A particle in a polyiamond of 26 triangles

·· ·· ·· ▲A ·· ▲B ▼C ·· ··
·· ▼D ▲E ▼F ▲G ▼H ▲I ▼J ▲K
▼L ▲M ▼N ▲O ▼P ▲Q ▼R ▲S ▼T
▲U ▼V ▲W ▼X ·· ·· ▲Y ▼Z ··

These equilateral triangles of side 1 are joined along their common edges. Bound the lowest eigenvalue λ₁ of the continuum −∇² with hard walls. Is the uncorrected Crouzeix–Raviart level a lower bound?

Bounds are rounded outwards (lower ones down, upper ones up), and the tabulated levels μ are rounded down. Gaps and percentages come from the printed numbers.

The area is 13√3/2, so Faber–Krahn gives λ₁ ≥ 1.613. Along the three lattice directions, chord lengths ℓ are at most (5, 4, 3) in N, O and P; (4, 4, 3) in E, F, G and H; (5, 3, 3) in S. Each chord costs at least π²/ℓ², |∇ψ|² is 2/3 of the three squared derivatives' sum, and no triangle, listed or not, has a smaller Σ1/ℓ² than the first, so λ₁ ≥ (2π²/3)(1/25 + 1/16 + 1/9) ≥ 1.405.

Crouzeix–Raviart functions are linear on each triangle and match only at edge midpoints. Their lowest level μ obeys μu = 16u − 4s, where s sums u over the other edges of an edge's two triangles. By Collatz–Wielandt, the largest s/u for any positive u on the 29 inner edges bounds μ from below:

edge | u | s | s/u ≤
AF | 48 | 76 + 90 = 166 | 3.459
BC | 15 | 51 | 3.400
BH | 51 | 15 + 90 + 71 = 176 | 3.451
DE | 45 | 76 + 80 = 156 | 3.467
EF | 76 | 48 + 45 + 80 + 90 = 263 | 3.461
EN | 80 | 45 + 76 + 70 + 86 = 277 | 3.463
FG | 90 | 48 + 76 + 90 + 98 = 312 | 3.467
GH | 90 | 51 + 90 + 98 + 71 = 310 | 3.445
GP | 98 | 90 + 90 + 90 + 69 = 339 | 3.460
HI | 71 | 51 + 90 + 43 + 61 = 245 | 3.451
IJ | 43 | 71 + 61 + 16 = 148 | 3.442
IR | 61 | 71 + 43 + 51 + 46 = 211 | 3.460
JK | 16 | 43 + 12 = 55 | 3.438
KT | 12 | 16 + 24 = 40 | 3.334
LM | 33 | 70 + 43 = 113 | 3.425
MN | 70 | 80 + 33 + 43 + 86 = 242 | 3.458
MV | 43 | 33 + 70 + 20 + 26 = 149 | 3.466
NO | 86 | 80 + 70 + 90 + 58 = 298 | 3.466
OP | 90 | 98 + 86 + 58 + 69 = 311 | 3.456
OX | 58 | 86 + 90 + 25 = 201 | 3.466
PQ | 69 | 98 + 90 + 51 = 239 | 3.464
QR | 51 | 61 + 69 + 46 = 176 | 3.451
RS | 46 | 61 + 51 + 24 + 23 = 159 | 3.457
ST | 24 | 12 + 46 + 23 = 81 | 3.375
SZ | 23 | 46 + 24 + 7 = 77 | 3.348
UV | 20 | 43 + 26 = 69 | 3.450
VW | 26 | 43 + 20 + 25 = 88 | 3.385
WX | 25 | 58 + 26 = 84 | 3.360
YZ | 7 | 23 | 3.286

So μ ≥ 16 − 4×52/15 = 32/15, from DE and FG. Liu's bound 1/λ₁ ≤ 1/μ + (0.1893h)² allows for what such functions miss on triangles of side h. With h = 1 it gives λ₁ ≥ 1.981. From above, take a continuous piecewise linear ψ with these values on the lattice with h = 1/2, where dots lie on the wall:

                 ·       ·   ·   ·
               ·   ·   ·   1   ·
     ·   ·   ·   6   ·   6   ·   ·   ·
       ·   5  12  15  15  12   8   4   ·
 ·   ·   ·  13  19  20  18  14   9   4   ·
   ·   4  11  17  17  14  11   9   5   ·
     ·   7  12  11   ·   ·   ·   3   ·
   ·   3   6   6   ·       ·   1   ·
 ·   ·   ·   ·   ·       ·   ·   ·

With Σψ² = 4006 and Σψψ′ = 9693 over neighbouring pairs, λ₁ ≤ 32(12018 − 9693)/(12018 + 9693) ≤ 3.427. On finer meshes, the same two methods give:

h | edges | μ | lower | upper | gap/upper | time
1/2 | 136 | 2.638 | 2.577 | 3.418 | 25% | 8 ms
1/4 | 584 | 2.828 | 2.810 | 3.114 | 9.8% | 20 ms
1/8 | 2416 | 2.904 | 2.899 | 3.015 | 3.8% | 40 ms
1/16 | 9824 | 2.93471 | 2.9335 | 2.9794 | 1.5% | 0.4 s (also bounding λ₂ to λ₅)

Given λ₂ ≥ 4.42 from the last mesh, Lehmann–Goerisch with 2969 quartic functions narrows this to 2.95601 ≤ λ₁ ≤ 2.95633.

At h = 1, μ ≈ 2.179. With λ₁ ≈ 2.9562, and from h = 1 to 1/16, μ/λ₁ − 1 is −26%, −11%, −4.3%, −1.8% and −0.73%. So μ isn't seen to exceed λ₁ on these meshes, though only Liu's term guarantees a bound. That term accounts for 16% of the slack at h = 1/2 and 5.3% at 1/16.